Three lower bounds compared for a quadratic-plus-sextic potential in four dimensions

(a) A particle in four dimensions has H = −∇² + V with V = r⁶ − r²/4 (ħ²/2m = 1). E₀ is its lowest energy. Bound E₀ by a solvable potential, by a factorization and by Temple's inequality.
(b) As in (a), with V = r⁶ − 2r².

Bounds are rounded outwards (lower ones down, upper ones up), and energy variances are rounded up. Gaps, percentages and ratios of misses come from the rounded numbers as printed.

(a) The ground state has no node, so work among radial states. Here ∇²ψ = ψ″ + 3ψ′/r, with weight r³.

The harmonic potential V₀ = 4r² has levels eₙ = 2(4n + 4). Since
  V − V₀ + 27/8 = r⁶ − 17r²/4 + 27/8 = (r² − 7/6)²(r² + 5/6) + (3/2)(r² − 11/9)² ≥ 0
min–max gives E₀ ≥ 8 − 27/8 = 37/8.

For real W(r), integrating ‖ψ′ + Wψ‖² by parts gives H = A†A + U, with A = d/dr + W and U = V + div W − W², where div W = W′ + 3W/r (it is enough to treat ψ that vanish near r = 0). As A†A ≥ 0, E₀ ≥ inf U, and a number lies under U if the difference can be written with no negative term. With W = br³ + ar, U = (1 − b²)r⁶ − 2abr⁴ + (−a² + 6b − 1/4)r² + 4a, and inf U is largest near a = 1.46 and b = 0.591. For W = 17r³/30 + 22r/15,
  div W = 17r²/5 + 88/15 and W² = 289r⁶/900 + 374r⁴/225 + 484r²/225
  U = 611r⁶/900 − 374r⁴/225 + 899r²/900 + 88/15
  U − 35/6 = 611r⁶/900 − 374r⁴/225 + 899r²/900 + 1/30 = (r² − 5/4)²(611r²/900 + 157/8000) + (123/8000)(r² − 5/12)² ≥ 0
so E₀ ≥ 35/6 > 5.83.

Let E₁ be the next level in this sector. The harmonic potential V₀ = 9r² has levels eₙ = 3(4n + 4). Since
  V − V₀ + 11 = r⁶ − 37r²/4 + 11 = r²(r² − 2)² + 4(r² − 53/32)² + 7/256 ≥ 0
min–max gives E₁ ≥ 24 − 11 = 13. If E₁ ≥ ρ, then (H − E₀)(H − ρ) ≥ 0, so a state of mean energy η < ρ and variance σ² gives Temple's bounds η − σ²/(ρ − η) ≤ E₀ ≤ η.

For ψ = φ = e^(−5r²/4), (H − 10)ψ = (r⁶ − 13r²/2)φ. Averaging over the normalized φ², ⟨rⁿ⁺²⟩/⟨rⁿ⟩ = (n + 4)/5, so ⟨r²⟩ = 4/5, ⟨r⁴⟩ = 24/25, ⟨r⁶⟩ = 192/125, ⟨r⁸⟩ = 384/125 and ⟨r¹²⟩ = 64512/3125. Then
  (ψ, (H − 10)ψ) = ⟨r⁶ − 13r²/2⟩ = 192/125 − 26/5 = −458/125
  ‖(H − 10)ψ‖² = ⟨r¹² − 13r⁸ + 169r⁴/4⟩ = 64512/3125 − 4992/125 + 1014/25 = 66462/3125
so η = 10 − 458/125 = 792/125 and σ² = 66462/3125 − (458/125)² < 7.85. Thus E₀ ≥ 792/125 − 7.85/(13 − 792/125) > 5.15.

So 5.83 ≤ E₀ ≤ 6.34, a gap of 8.3% of the zero-point energy (6.13). Numerically (uncertified) E₀ ≈ 6.078. On the same scale the lower bounds 4.62, 5.83 and 5.15 miss it by 24%, 4.0% and 15%, and the upper by 4.3%. Here the factorization comes 0.928/0.248 ≈ 3.7 times closer than Temple's inequality.

(b) The harmonic potential V₀ = 9r²/4 has levels eₙ = (3/2)(4n + 4). Since
  V − V₀ + 27/8 = r⁶ − 17r²/4 + 27/8 = (r² − 7/6)²(r² + 5/6) + (3/2)(r² − 11/9)² ≥ 0
min–max gives E₀ ≥ 6 − 27/8 = 21/8.

With W = br³ + ar, U = (1 − b²)r⁶ − 2abr⁴ + (−a² + 6b − 2)r² + 4a, and inf U is largest near a = 1.06 and b = 0.699. For W = 11r³/16 + 17r/16,
  div W = 33r²/8 + 17/4 and W² = 121r⁶/256 + 187r⁴/128 + 289r²/256
  U = 135r⁶/256 − 187r⁴/128 + 255r²/256 + 17/4
  U − 169/40 = 135r⁶/256 − 187r⁴/128 + 255r²/256 + 1/40 = (r² − 7/5)²(135r²/256 + 1/80) + (1/320)(r² − 2/5)² ≥ 0
so E₀ ≥ 169/40 > 4.22.

The harmonic potential V₀ = 4r² has levels eₙ = 2(4n + 4). Since
  V − V₀ + 23/4 = r⁶ − 6r² + 23/4 = r²(r² − 3/2)² + 3(r² − 11/8)² + 5/64 ≥ 0
min–max gives E₁ ≥ 16 − 23/4 = 41/4.

For ψ = φ = e^(−5r²/4), (H − 10)ψ = (r⁶ − 33r²/4)φ. Averaging over the normalized φ², ⟨rⁿ⁺²⟩/⟨rⁿ⟩ = (n + 4)/5, so ⟨r²⟩ = 4/5, ⟨r⁴⟩ = 24/25, ⟨r⁶⟩ = 192/125, ⟨r⁸⟩ = 384/125 and ⟨r¹²⟩ = 64512/3125. Then
  (ψ, (H − 10)ψ) = ⟨r⁶ − 33r²/4⟩ = 192/125 − 33/5 = −633/125
  ‖(H − 10)ψ‖² = ⟨r¹² − 33r⁸/2 + 1089r⁴/16⟩ = 64512/3125 − 6336/125 + 3267/50 = 220599/6250
so η = 10 − 633/125 = 617/125 and σ² = 220599/6250 − (633/125)² < 9.66. Thus E₀ ≥ 617/125 − 9.66/(41/4 − 617/125) > 3.11.

So 4.22 ≤ E₀ ≤ 4.94, a gap of 13% of the zero-point energy (5.53). Numerically (uncertified) E₀ ≈ 4.445. On the same scale the lower bounds 2.62, 4.22 and 3.11 miss it by 33%, 4.1% and 24%, and the upper by 9.0%. Here the factorization comes 1.335/0.225 ≈ 5.9 times closer than Temple's inequality.